The first electron miniband of a CdZnSe/ZnSe superlattice with five layers in 9.5 nm

At zero in-plane momentum, an electron's envelope u(z) has H = −(d/dz) p (d/dz) + V, with p = (38.1/m) meV nm² for a relative mass m. These model layers repeat without end:

layer | material | d (nm) | V (meV) | m
1 | ZnSe | 0.5 | 250 | 0.16
2 | Cd0.3Zn0.7Se | 3 | 0 | 0.14
3 | Cd0.15Zn0.85Se | 1.2 | 120 | 0.15
4 | ZnSe | 0.8 | 250 | 0.16
5 | Cd0.3Zn0.7Se | 4 | 0 | 0.14

Enclose miniband 1 for all Bloch vectors, in meV.

All bounds are rounded outwards (lower ones down, upper ones up). Widths, gaps and percentages come from the printed bounds.

A free (Neumann) cut lets u jump, so it can only lower the levels. A hard (Dirichlet) one forces u = 0, and can only raise them. Neither leaves any dependence on the Bloch vector. Cutting all five interfaces leaves boxes with levels V + p(jπ/d)², from j = 0 if free and j = 1 if hard. Here p ≈ 238.13, 272.14, 254.0, 238.13, 272.14 and pπ²/d² ≈ 9401, 298.4, 1741, 3672, 167.9. Rounded outwards, the free levels start 0, 0 and the hard ones 168, 299.

Cutting through the middles of layers 1 and 4 leaves two wells.

between layers | lowest free levels ≥ | lowest hard levels ≤
1 and 4 | 45.9 | 128.7
4 and 1 | 29.0, 187.4 | 121.1, 485.0

Sorted, these put miniband 1 in [29.0, 121.1] and miniband 2 above 45.9, which doesn't separate them.

Each level is certified by a count. A layer's solution with end values u and w gives ⟨H − E⟩ = a(u² + w²) − 2buw, where q = √(|E − V|/p), a = pq cot qd and b = pq/sin qd (hyperbolic if E < V). Adding these forms gives an exact Schur complement, a cyclic matrix in which neighbouring interfaces couple by −b (the last by +b if u is antiperiodic). So the levels below E number Σ ⌊qd/π⌋, over layers with E > V, plus that matrix's negative pivots (Wittrick–Williams).

By Floquet theory the bottom of miniband 1 is the first periodic level. At E = 37.8, with p and q unrounded in the later columns:

layer | E − V | q | qd | a | b
1 | −212.2 | 0.9440 | 0.472 | 511.10 | 459.02
2 | 37.8 | 0.3727 | 1.118 | 49.34 | 112.79
3 | −82.2 | 0.5689 | 0.683 | 243.57 | 196.08
4 | −212.2 | 0.9440 | 0.755 | 352.20 | 271.14
5 | 37.8 | 0.3727 | 1.491 | 8.14 | 101.75

From the interface before layer 1, the diagonal is 519.24, 560.44, 292.91, 595.77, 360.34 and the corner entry −101.75. These rounded entries have pivots 519, 155, 211, 413, 0.61, of the same signs as the exact ones, so the count is 0 + 0 = 0 and the bottom is above 37.8.

The top of miniband 1 is the first antiperiodic level. At E = 52.7:

layer | E − V | q | qd | a | b
1 | −197.3 | 0.9103 | 0.455 | 508.69 | 460.20
2 | 52.7 | 0.4401 | 1.320 | 30.66 | 123.62
3 | −67.3 | 0.5147 | 0.618 | 237.93 | 198.78
4 | −197.3 | 0.9103 | 0.728 | 348.50 | 272.89
5 | 52.7 | 0.4401 | 1.760 | −22.96 | 121.94

From the interface before layer 1, the diagonal is 485.73, 539.35, 268.59, 586.43, 325.54 and the corner entry 121.94. These rounded entries have pivots 486, 103, 121, 259, −0.39, of the same signs as the exact ones, so the count is 0 + 1 = 1 and the top is below 52.7.

Bisecting on the same count gives the levels for each choice of cut:

cut at | bottom ≥ | top ≤ | excess over the last row's width | time
every interface | 0 | 168 | 1031% | –
every barrier | 29.0 | 121.1 | 520% | 0.2 s
middle of layer 1 only | 37.0 | 78.8 | 181% | 87 ms on average
middle of layer 2 only | 35.9 | 62.5 | 79% | –
middle of layer 3 only | 34.7 | 53.2 | 24% | –
middle of layer 4 only | 34.8 | 54.5 | 33% | –
middle of layer 5 only | 35.2 | 71.9 | 147% | –
no cut | 37.83 | 52.69 | – | 56 ms

The free cut in layer 4 loses about 3.0 at the bottom. Adding γu² just after it and subtracting γu² just before it changes nothing in the uncut crystal, but makes the bound 37.08 at γ = 34, 37.83 at γ = 68 and 31.09 at γ = 140 meV nm. These γ are chosen from the uncut crystal's edge state, as about half, once and twice its p(du/dz)/u ≈ 67.5 there.

With no cut, the bottom is also at most 37.84 and the top at least 52.68, so the width lies in [14.84, 14.86]. Miniband 2 starts in [82.25, 82.26], so the gap above lies in [29.56, 29.58].